Quantum bond vibrations in butalene, C₆H₄

In a Su–Schrieffer–Heeger model without Coulomb terms, 6 π electrons in all, each of spin ½, move on 6 carbon atoms, bonded along 1–2–3–4–5–6–1, 3–6. The one-electron matrix h has −t on each of the 7 bonds, and each t is the coordinate of its own untruncated oscillator, with the potential (t − 1)²/κ and the quantum ω. In units of an unstrained bond's hopping, κ = 0.8 and ω = 0.1. Enclose the ground energy E, counted from the free oscillators' zero-point energy.

Bounds are rounded outwards (lower ones down, upper ones up), and both terms of a bond's energy are rounded so as to lower it. The tables' gaps come from the printed numbers.

At t = 1, det(x + h) = (x − 1)(x + 1)(x² − 2x − 1)(x² + 2x − 1). The occupied Hückel levels are −2.414, −1.000, −0.414, which before rounding give −7.657. A Lewis structure that doubles 1–6, 2–3, 4–5, at t = 1.8, gives E ≤ −3·2.8 = −8.4.

At any geometry the electrons' energy is at least −tr|X|, with X = h − μ, and tr|X| ≤ tr(A + XA⁻¹X)/2 for every matrix A > 0. That is quadratic in the t's, so H lies above a set of softened harmonic oscillators. For μ = 0 and a diagonal A, each atom adds −A/2. A bond gains −ct², with c the mean of 1/A on its two atoms, and its ground energy is −c/(1 − κc) + (ω/2)(√(1 − κc) − 1).
A = 2.3, as in McClelland's bound, gives E ≥ −6·1.15 − 7(0.6667 + 0.0097) = −11.6348. Better, take A = 2.2 on the four atoms with two bonds and 2.6 on the two atoms with three bonds:
two bonds of type 2–2: c = 5/11, 1 − κc = 7/11, energy −0.7143 − 0.0102
four bonds of type 2–3: c = 60/143, 1 − κc = 95/143, energy −0.6316 − 0.0093
one bond of type 3–3: c = 5/13, 1 − κc = 9/13, energy −0.5556 − 0.0084
So E ≥ −(4·2.2 + 2·2.6)/2 − 2·0.7245 − 4·0.6409 − 1·0.564 = −11.5766.

From above, relaxing the bonds to t = 1 + κp, with p the bond order, moves the levels to −3.40, −1.45, −1.05, at an elastic cost of 2.092. From the unrounded levels, that determinant gives E ≤ −9.706, and mixing in states with one phonon and one electron–hole pair gives E ≤ −9.731 (30 ms). The unrounded levels' HOMO–LUMO gap goes from 0.828 to 2.099. The tables give upper minus lower bound relative to the upper bound's gain over Hückel, here 2.074. The choice A = |X|, with μ at the Fermi level, makes the inequality exact at one geometry. At the relaxed one its diagonal is 1.91, 1.91, 2.08, 1.91, 1.91, 2.08. The first two rows are worked above, and each later bound is a separate certificate with a full matrix A.
A | E ≥ | gap
a number | −11.6348 | 92%
by number of bonds | −11.5766 | 89%
|X| with every t ≈ 1.44 | no bound: the oscillators are unstable | undefined
|X| at the relaxed geometry | −9.817 | 4.1%
optimized (7 ms) | −9.816 | 4.1%

At the relaxed geometry the comparison potential touches the true one and is convex, so for classical nuclei that geometry is the global minimum (to 10⁻⁶ in energy). The optimized A leaves frequencies of 0.52, 0.59, 0.68, 0.70, 0.71, 0.78, 0.85 times ω. Against the determinant it loses 0.110, 0.79% of that in the potential's minimum and 99.21% in zero-point energy, while the phonon admixture gains 0.025. Uncertified:
bonds | Hückel p | relaxed t | mean t in the lower bound
1–2, 4–5 | 0.50 | 1.45 | 1.45
1–6, 2–3, 3–4, 5–6 | 0.71 | 1.56 | 1.55
3–6 | 0 | 0.90 | 0.92

one change | range of relaxed t | E ≥, relaxed A | E ≥, optimized A | E ≤ | gap
ω = 0.03 | as above | −9.740 | −9.740 | −9.714 | 1.3%
ω = 0.3 | as above | −10.036 | −10.029 | −9.776 | 12%
ω = 0.5 | as above | −10.256 | −10.235 | −9.816 | 19%
ω = 1 | as above | −10.806 | −10.725 | −9.897 | 37%
κ = 0.1 | 1.00 to 1.07 | −7.929 | −7.929 | −7.912 | 6.7%
κ = 0.2 | 0.99 to 1.14 | −8.199 | −8.199 | −8.169 | 5.9%
κ = 0.3 | 0.98 to 1.21 | −8.469 | −8.468 | −8.427 | 5.3%
κ = 1.2 | 0.79 to 1.84 | −10.903 | −10.902 | −10.792 | 3.5%
κ = 1.5 | 0.69 to 2.04 | −11.723 | −11.722 | −11.597 | 3.2%